A particle in a polyiamond of 42 triangles

·· ·· ▲A ▼B ▲C ▼D ·· ·· ·· ·· ··
·· ▲E ▼F ▲G ▼H ▲I ▼J ▲K ·· ·· ··
▲L ▼M ▲N ▼O ▲P ▼Q ▲R ▼S ▲T ▼U ··
▼V ▲W ▼X ▲Y ▼Z ▲a ▼b ▲c ▼d ▲e ▼f
▲g ▼h ▲i ▼j ▲k ▼l ▲m ▼n ▲o ▼p ··

These equilateral triangles of side 1 are joined along their common edges. Bound the lowest eigenvalue λ₁ of the continuum −∇² with hard walls. Which corners limit the accuracy?

Bounds are rounded outwards (lower ones down, upper ones up), and the tabulated levels μ are rounded down. Gaps come from the printed bounds.

The area is 21√3/2, so Faber–Krahn gives λ₁ ≥ 0.9990. Along the three lattice directions, chord lengths ℓ are at most (5, 5, 5) in O; (6, 5, 4) in X, Z, a and b; (5, 5, 4) in G, H, N, P, Q, R and l. Each chord costs at least π²/ℓ², |∇ψ|² is 2/3 of the three squared derivatives' sum, and no triangle, listed or not, has a smaller Σ1/ℓ² than the first, so λ₁ ≥ (2π²/3)(1/25 + 1/25 + 1/25) ≥ 0.7895.

Crouzeix–Raviart functions are linear on each triangle and match only at edge midpoints. Their lowest level μ obeys μu = 16u − 4s, where s sums u over the other edges of an edge's two triangles. By Collatz–Wielandt, the largest s/u for any positive u on the 53 inner edges bounds μ from below:

edge | u | s | s/u ≤
AB | 10 | 21 + 16 = 37 | 3.700
AF | 21 | 10 + 24 + 43 = 77 | 3.667
BC | 16 | 10 + 14 + 35 = 59 | 3.688
CD | 14 | 16 + 35 = 51 | 3.643
CH | 35 | 16 + 14 + 51 + 49 = 130 | 3.715
EF | 24 | 21 + 25 + 43 = 89 | 3.709
EM | 25 | 24 + 23 + 46 = 93 | 3.720
FG | 43 | 21 + 24 + 51 + 63 = 159 | 3.698
GH | 51 | 35 + 43 + 63 + 49 = 190 | 3.726
GO | 63 | 43 + 51 + 65 + 76 = 235 | 3.731
HI | 49 | 35 + 51 + 35 + 62 = 183 | 3.735
IJ | 35 | 49 + 62 + 18 = 129 | 3.686
IQ | 62 | 49 + 35 + 77 + 70 = 231 | 3.726
JK | 18 | 35 + 30 = 65 | 3.612
KS | 30 | 18 + 55 + 37 = 110 | 3.667
LM | 23 | 25 + 13 + 46 = 84 | 3.653
LV | 13 | 23 + 23 = 46 | 3.539
MN | 46 | 25 + 23 + 65 + 58 = 171 | 3.718
NO | 65 | 63 + 46 + 58 + 76 = 243 | 3.739
NX | 58 | 46 + 65 + 45 + 60 = 216 | 3.725
OP | 76 | 63 + 65 + 77 + 79 = 284 | 3.737
PQ | 77 | 62 + 76 + 79 + 70 = 287 | 3.728
PZ | 79 | 76 + 77 + 70 + 72 = 295 | 3.735
QR | 70 | 62 + 77 + 55 + 67 = 261 | 3.729
RS | 55 | 30 + 70 + 67 + 37 = 204 | 3.710
Rb | 67 | 70 + 55 + 67 + 58 = 250 | 3.732
ST | 37 | 30 + 55 + 19 + 34 = 138 | 3.730
TU | 19 | 37 + 34 = 71 | 3.737
Td | 34 | 37 + 19 + 43 + 28 = 127 | 3.736
VW | 23 | 13 + 45 + 27 = 85 | 3.696
WX | 45 | 58 + 23 + 27 + 60 = 168 | 3.734
Wh | 27 | 23 + 45 + 13 + 18 = 99 | 3.667
XY | 60 | 58 + 45 + 70 + 50 = 223 | 3.717
YZ | 70 | 79 + 60 + 50 + 72 = 261 | 3.729
Yj | 50 | 60 + 70 + 26 + 29 = 185 | 3.700
Za | 72 | 79 + 70 + 67 + 53 = 269 | 3.737
ab | 67 | 67 + 72 + 53 + 58 = 250 | 3.732
al | 53 | 72 + 67 + 30 + 29 = 198 | 3.736
bc | 58 | 67 + 67 + 43 + 39 = 216 | 3.725
cd | 43 | 34 + 58 + 39 + 28 = 159 | 3.698
cn | 39 | 58 + 43 + 24 + 20 = 145 | 3.718
de | 28 | 34 + 43 + 11 + 13 = 101 | 3.608
ef | 11 | 28 + 13 = 41 | 3.728
ep | 13 | 28 + 11 + 9 = 48 | 3.693
gh | 13 | 27 + 18 = 45 | 3.462
hi | 18 | 27 + 13 + 26 = 66 | 3.667
ij | 26 | 50 + 18 + 29 = 97 | 3.731
jk | 29 | 50 + 26 + 30 = 106 | 3.656
kl | 30 | 53 + 29 + 29 = 111 | 3.700
lm | 29 | 53 + 30 + 24 = 107 | 3.690
mn | 24 | 39 + 29 + 20 = 88 | 3.667
no | 20 | 39 + 24 + 9 = 72 | 3.600
op | 9 | 13 + 20 = 33 | 3.667

So μ ≥ 16 − 4×243/65 = 68/65, from NO. Liu's bound 1/λ₁ ≤ 1/μ + (0.1893h)² allows for what such functions miss on triangles of side h. With h = 1 it gives λ₁ ≥ 1.008. From above, take a continuous piecewise linear ψ with these values on the lattice with h = 1/2, where dots lie on the wall:

             ·   ·   ·   ·   ·
           ·   3   3   2   ·
         ·   5   7   6   ·   ·   ·
       ·   6  10  11  10   7   4   ·
     ·   6  12  15  16  14  11   6   ·   ·   ·
   ·   6  11  16  19  19  16  12   7   2   ·
 ·   4   9  15  19  20  19  16  11   6   ·   ·   ·
   ·   5  11  15  18  18  16  13   9   4   1   ·
     ·   6  10  13  14  13  12   9   5   2   ·
   ·   2   4   6   7   7   7   6   4   2   ·
 ·   ·   ·   ·   ·   ·   ·   ·   ·   ·   ·

With Σψ² = 7738 and Σψψ′ = 21457 over neighbouring pairs, λ₁ ≤ 32(23214 − 21457)/(23214 + 21457) ≤ 1.259. On finer meshes, the same two methods give:

h | edges | μ | lower | upper | gap/upper | time
1/2 | 232 | 1.1684 | 1.156 | 1.249 | 7.4% | 20 ms
1/4 | 968 | 1.1879 | 1.184 | 1.217 | 2.7% | 30 ms
1/8 | 3952 | 1.195 | 1.194 | 1.207 | 1.1% | 80 ms
1/16 | 15968 | 1.19834 | 1.1981 | 1.2026 | 0.37% | 1.2 s (also bounding λ₂ to λ₅)

The finest mesh also proves λ₂ ≥ ρ = 2.53. For a normalized trial state u of energy Λ < ρ and a field σ with div σ = −Λu, let η² = ∫|σ − ∇u|². Lehmann–Goerisch gives 1/λ₁ ≤ 1/Λ + ρη²/(Λ²(ρ − Λ)).

degree | triangles | η² | lower | upper Λ | gap/upper | time
2 | 168 | 0.0078 | 1.191 | 1.206 | 1.2% | 20 ms
4 | 168 | 0.00195 | 1.1978 | 1.2016 | 0.32% | 50 ms
2 | 256, graded | 0.0011 | 1.1992 | 1.20132 | 0.18% | 30 ms
4 | 344, graded | 9.2×10⁻⁶ | 1.200333 | 1.2003511 | 0.0015% | 70 ms

At a corner of angle θ, ψ grows as r to the power 180°/θ. With degree 4 and no grading, the small triangles that touch singular corners hold these shares of η²:

corner shared by | angle | exponent | share
CDHIJ | 300° | 3/5 | 64.8%
TUdef | 300° | 3/5 | 24.0%
KSTU | 240° | 3/4 | 6.5%
VWgh | 240° | 3/4 | 4.1%
the other four together | – | – | 0.2%

The rest of the mesh holds 0.4%.